Counting the bound states of the well 1/(1 + r²)³

In the continuum in three dimensions, H = −∇² + V(r) (ħ = 1, mass ½), with V(r) = −250/(1 + r²)³. For E = 0, −50 and −100, limit the number N(ℓ) of levels below E with angular momentum ℓ, and the total Σ(2ℓ + 1)N(ℓ).

Limits and their constants are rounded outwards to the digits shown (lower ones down, upper ones up), before being turned into whole counts. The tables' limits and the percentages come from the printed numbers.

In t = ln r, N(ℓ) counts the levels of −d²/dt² − q below −λ², where λ = ℓ + ½ and q = r²(E − V). At E = 0, q = 250r²/(1 + r²)³, which peaks at r ≈ 0.71. As q ≤ 37.04 ≤ 6.5², only ℓ ≤ 5 can count (Hardy). Each nodal interval needs its own share of ∫q₊^p dt, where q₊ = max(q, 0) (Bargmann for p = 1, otherwise Glaser–Martin–Grosse–Thirring):
∫q₊ dt = 62.5, times 1/2, gives N ≤ 31.25/λ
∫q₊² dt = 3125/2 = 1562.5, times 3/16, gives N ≤ 293.0/λ³
∫q₊⁴ dt = 48828125/33 ≈ 1479600, times 945/8192, gives N ≤ 170700/λ⁷
∫√q₊ dt = 5√10 ≈ 15.811, times 2/π, gives N ≤ 10.07, as V is monotonic (Calogero–Cohn)
Solvable wells in t, with y ∝ r^b, give both limits. Pöschl and Teller's c + Ay/(1 + y)² has ⌈(√(A + b²/4) − 2√(λ² − c))/b − ½⌉ levels. A negative count means none. Interval arithmetic proves:
(a) Aimed at ℓ = 4, y = (r/0.68)² allows q ≥ −9.92 + 184y/(1 + y)², so N ≥ ⌈6.300 − √(λ² + 9.92)⌉.
(b) Aimed at ℓ = 0, y = (r/0.62)^(5/2) allows q ≥ −0.46 + 136y/(1 + y)², so N ≥ ⌈4.191 − 4√(λ² + 0.46)/5⌉.
(c) Aimed at ℓ = 4, y = (r/0.68)^(5/2) allows q ≤ 3.28 + 140y/(1 + y)², so N ≤ ⌈4.260 − 4√(λ² − 3.28)/5⌉ for λ² > 3.28.
(d) Aimed at ℓ = 0, y = (r/0.58)^(5/2) allows q ≤ 0.17 + 212y/(1 + y)², so N ≤ ⌈5.346 − 4√(λ² − 0.17)/5⌉.
The table has the three integral limits that depend on λ, which are to be rounded down, and the lettered ones, which are to be rounded up. Then come the range that all the limits prove, Calogero and Cohn's included, and the true N from a validated node count.
ℓ | p=1 | p=2 | p=4 | (a) | (b) | (c) | (d) | proved | N
0 | 62.5 | 2350 | 21900000 | 3.11 | 3.51 | none | 5.12 | 4–6 | 5
1 | 20.9 | 86.9 | 10000 | 2.81 | 2.87 | none | 4.20 | 3–5 | 4
2 | 12.5 | 18.8 | 280 | 2.27 | 2.11 | 2.89 | 3.38 | 3 | 3
3 | 8.93 | 6.84 | 26.6 | 1.59 | 1.33 | 1.87 | 2.57 | 2 | 2
4 | 6.95 | 3.22 | 4.57 | 0.80 | 0.55 | 0.97 | 1.77 | 1 | 1
5 | 5.69 | 1.77 | 1.13 | −0.04 | −0.25 | 0.11 | 0.96 | 0–1 | 1
The total, 66, is bracketed by 4 + 9 + 15 + 14 + 9 = 51 and 6 + 15 + 15 + 14 + 9 + 11 = 70. For ℓ ≤ 5, Bargmann alone allows 347, and all the integrals 170. Numerically, as λ rises from ½, N drops at λ ≈ 0.74, 1.98, 3.18, 4.37 and 5.53. These have Σλ ≈ 15.80 and Σλ³ ≈ 292.9, which are 51% and 99.97% of their Lieb–Thirring limits, 31.25 and 293.0.

At E = −50, q = 50r²(5/(1 + r²)³ − 1), which peaks at r ≈ 0.50 and vanishes at 0.843. As q ≤ 19.51 ≤ 4.5², only ℓ ≤ 3 can count. The integrals are about 23.376, 313.85, 83562 and 7.9723, so N ≤ 11.69/λ, 58.85/λ³, 9640/λ⁷ and 5.08.
Morse's c + A(2y − y²) has ⌈(√A − √(λ² − c))/|b| − ½⌉ levels.
(a) Aimed at ℓ = 2, y = (r/0.5)^(5/4) allows q ≥ −7.39 + 26(2y − y²), so N ≥ ⌈3.579 − 4√(λ² + 7.39)/5⌉.
(b) Aimed at ℓ = 0, y = (r/0.53)^(3/2) allows q ≥ −0.95 + 18(2y − y²), so N ≥ ⌈2.328 − 2√(λ² + 0.95)/3⌉.
(c) Aimed at ℓ = 2, y = (r/0.45)⁴ allows q ≤ 4.21 + 76y/(1 + y)², so N ≤ ⌈1.737 − √(λ² − 4.21)/2⌉ for λ² > 4.21.
(d) Aimed at ℓ = 0, y = (r/0.43)^(5/2) allows q ≤ 0.12 + 84y/(1 + y)², so N ≤ ⌈3.200 − 4√(λ² − 0.12)/5⌉.
ℓ | p=1 | p=2 | p=4 | (a) | (b) | (c) | (d) | proved | N
0 | 23.4 | 471 | 1240000 | 1.36 | 1.59 | none | 2.92 | 2–3 | 2
1 | 7.80 | 17.5 | 565 | 1.09 | 1.13 | none | 2.04 | 2–3 | 2
2 | 4.68 | 3.77 | 15.8 | 0.62 | 0.53 | 1.03 | 1.22 | 1–2 | 1
3 | 3.34 | 1.38 | 1.50 | 0.03 | −0.10 | 0.32 | 0.42 | 1 | 1
The total, 20, is bracketed by 2 + 6 + 5 + 7 = 20 and 3 + 9 + 10 + 7 = 29.

At E = −100, q = 50r²(5/(1 + r²)³ − 2), which peaks at r ≈ 0.39 and vanishes at 0.598. As q ≤ 9.66 ≤ 3.5², only ℓ ≤ 2 can count. The integrals are about 10.709, 70.298, 4552.8 and 5.2805, so N ≤ 5.355/λ, 13.19/λ³, 525.2/λ⁷ and 3.37.
(a) Aimed at ℓ = 0, y = (r/0.39)² allows q ≥ 9.6(2y − y²), so N ≥ ⌈1.049 − λ/2⌉.
(b) Aimed at ℓ = 2, y = (r/0.37)⁴ allows q ≤ 2.9 + 28y/(1 + y)², so N ≤ ⌈0.915 − √(λ² − 2.9)/2⌉ for λ² > 2.9.
(c) Aimed at ℓ = 0, y = (r/0.31)³ allows q ≤ 0.19 + 48y/(1 + y)², so N ≤ ⌈1.863 − 2√(λ² − 0.19)/3⌉.
ℓ | p=1 | p=2 | p=4 | (a) | (b) | (c) | proved | N
0 | 10.8 | 106 | 67300 | 0.79 | none | 1.70 | 1–2 | 1
1 | 3.57 | 3.91 | 30.8 | 0.29 | none | 0.91 | 1 | 1
2 | 2.15 | 0.85 | 0.87 | −0.21 | −0.0001 | 0.23 | 0 | 0
The total, 4, is bracketed by 1 + 3 = 4 and 2 + 3 = 5.